Bounds on ground-state correlations in the spinless t–V model on the cross-linked ladder at n = 5/6

Spinless fermions move on an infinite one-dimensional lattice with sites A and B in each cell. Each cell's bonds, with the far end's cell offset in brackets, are of three types:
  α (legs): A–A(1), B–B(1), with t = 1, V = 0.5
  β (rungs): A–B, with t = 0.5, V = 0.25
  γ (diagonals): A–B(1), B–A(1), with t = −0.3, V = 0.15
Each site has five bonds.

  H = Σ_bonds [−t T_ij + V n_i n_j],

with T_ij = c†_i c_j + h.c. and n_i = c†_i c_i. There are n = 5/6 fermions per site, or 5/3 per cell, and e is the ground-state energy per site. What can be proved about ⟨n(A0) n(A1)⟩ and ⟨T(A0,B0)⟩ and about other local means, in any ground state averaged over the translations and point symmetries of H? Sites are named by position, so B1 is site B of cell 1.

Bounds and proved ranges are rounded outwards (lower ends down, upper ends up). Percentages and ratios come from the printed numbers.

The state's expectation values (moments) have the given density, and obey four more kinds of constraint. Minimizing and maximizing a mean over all symmetric moments that do so is a semidefinite program, whose dual certifies the range.

Positivity: ⟨O†O⟩ ≥ 0 for every O on one bond, and for all linear combinations of the following. Operators are taken from windows: those of radius 0 to 7, counted in bonds, around the site A0 hold 1, 6, 10, 14, 18, 22, 26 and 30 sites. The largest supplies c_i. That of radius 2 supplies n_i; c†_i c_j; c_i c_j; ñ_i c_j; ñ_i c_l. Here a pair i, j is a bond; l is two bonds from i; ñ_i = n_i − ½. Adjoints are included. Positivity is also imposed for all O on the sites A0 B0 A1 B1 A2 B2. These involve 499 moments and give e ≥ 0.07723.

Energy: a ground state lies below every trial state. Uncorrelated sites, filled at random, have energy 155/288. A Hartree–Fock state with about equal densities on all sites gives e ≤ 0.08068. Matrix-product states of bond dimension 16 and 40 give e ≤ 0.08041 and 0.08032. So the moments' energy is held below 0.08032.

Stationarity: ⟨[H, O]⟩ = 0 for every number-conserving O. A search among O of low degree gave 13 independent equations with no new moments.

Stability: the state is a ground state of H − μN for some chemical potential μ, so ⟨O†[H − μN, O]⟩ ≥ 0. This is imposed for linear combinations of one-site operators from the window of radius 2. Since μ is unknown, they have to conserve N. For Hermitian O it is the sum rule ⟨[O, [H, O]]⟩ ≥ 0:
  O = n(A0) gives 0.5⟨T(A0,B0)⟩ + 2⟨T(A0,A1)⟩ − 0.6⟨T(A0,B1)⟩ ≥ 0.

The table has the proved ranges as constraints are added, and then as some are weakened again.
constraints | ⟨n(A0) n(A1)⟩ | ⟨T(A0,B0)⟩ | seconds
single bonds and energy | 0.6666 to 0.6988 | 0.0120 to 0.3334 | <0.1
positivity and energy | 0.6694 to 0.6782 | 0.3207 to 0.3334 | 3
+ stationarity | 0.6710 to 0.6768 | 0.3209 to 0.3333 | 4
+ stability | 0.6710 to 0.6768 | 0.3209 to 0.3333 | 4
no energy ceiling | 0.6666 to 0.8334 | −0.1594 to 0.3334 | 3
no energy ceiling and no stability | 0.6666 to 0.8334 | −0.3334 to 0.3334 | 3
For ⟨n(A0) n(A1)⟩, stationarity narrows the range by 34%. With no ceiling it is 29 times as wide. For ⟨T(A0,B0)⟩, stationarity narrows the range by 2.4%. With no ceiling it is 40 times as wide, and there stability cuts 26% of the range.

With all constraints, the proved ranges are these, beside uncertified values.
mean | bonds apart | proved range | best trial state | mean field
⟨T(A0,B0)⟩ | 1 | 0.3209 to 0.3333 | 0.3332 | 0.3333
⟨T(A0,B1)⟩ | 1 | −0.279 to −0.267 | −0.275 | −0.276
⟨T(A0,A1)⟩ | 1 | 0.2739 to 0.2804 | 0.2754 | 0.2757
⟨T(A0,B2)⟩ | 2 | 0.133 to 0.146 | 0.138 | 0.138
⟨T(A0,A2)⟩ | 2 | −0.151 to −0.133 | −0.138 | −0.138
⟨T(A0,A3)⟩ | 3 | −0.010 to 0.013 | 0.00008 | 0.000
⟨T(A0,B3)⟩ | 3 | −0.009 to 0.010 | −0.00009 | 0.000
⟨T(A0,A4)⟩ | 4 | 0.061 to 0.084 | 0.069 | 0.069
⟨T(A0,B4)⟩ | 4 | −0.084 to −0.061 | −0.069 | −0.069
⟨n(A0) n(A1)⟩ | 1 | 0.6710 to 0.6768 | 0.6741 | 0.6755
⟨n(A0) n(B0)⟩ | 1 | 0.6666 to 0.6694 | 0.6667 | 0.6667
⟨n(A0) n(B1)⟩ | 1 | 0.6716 to 0.6783 | 0.6751 | 0.6755
⟨n(A0) n(A2)⟩ | 2 | 0.683 to 0.695 | 0.690 | 0.690
⟨n(A0) n(B2)⟩ | 2 | 0.684 to 0.695 | 0.690 | 0.690
⟨n(A0) n(B3)⟩ | 3 | 0.681 to 0.706 | 0.695 | 0.694

The ranges prove, for instance, ⟨T(A0,B0)⟩ > ⟨T(A0,A1)⟩, ⟨n(A0) n(A1)⟩ > ⟨n(A0) n(B0)⟩ and ⟨n(A0) n(B1)⟩ > ⟨n(A0) n(B0)⟩. The energy itself is known to 0.67% of the 0.45787 gained over the uncorrelated sites: 0.07723 ≤ e ≤ 0.08032.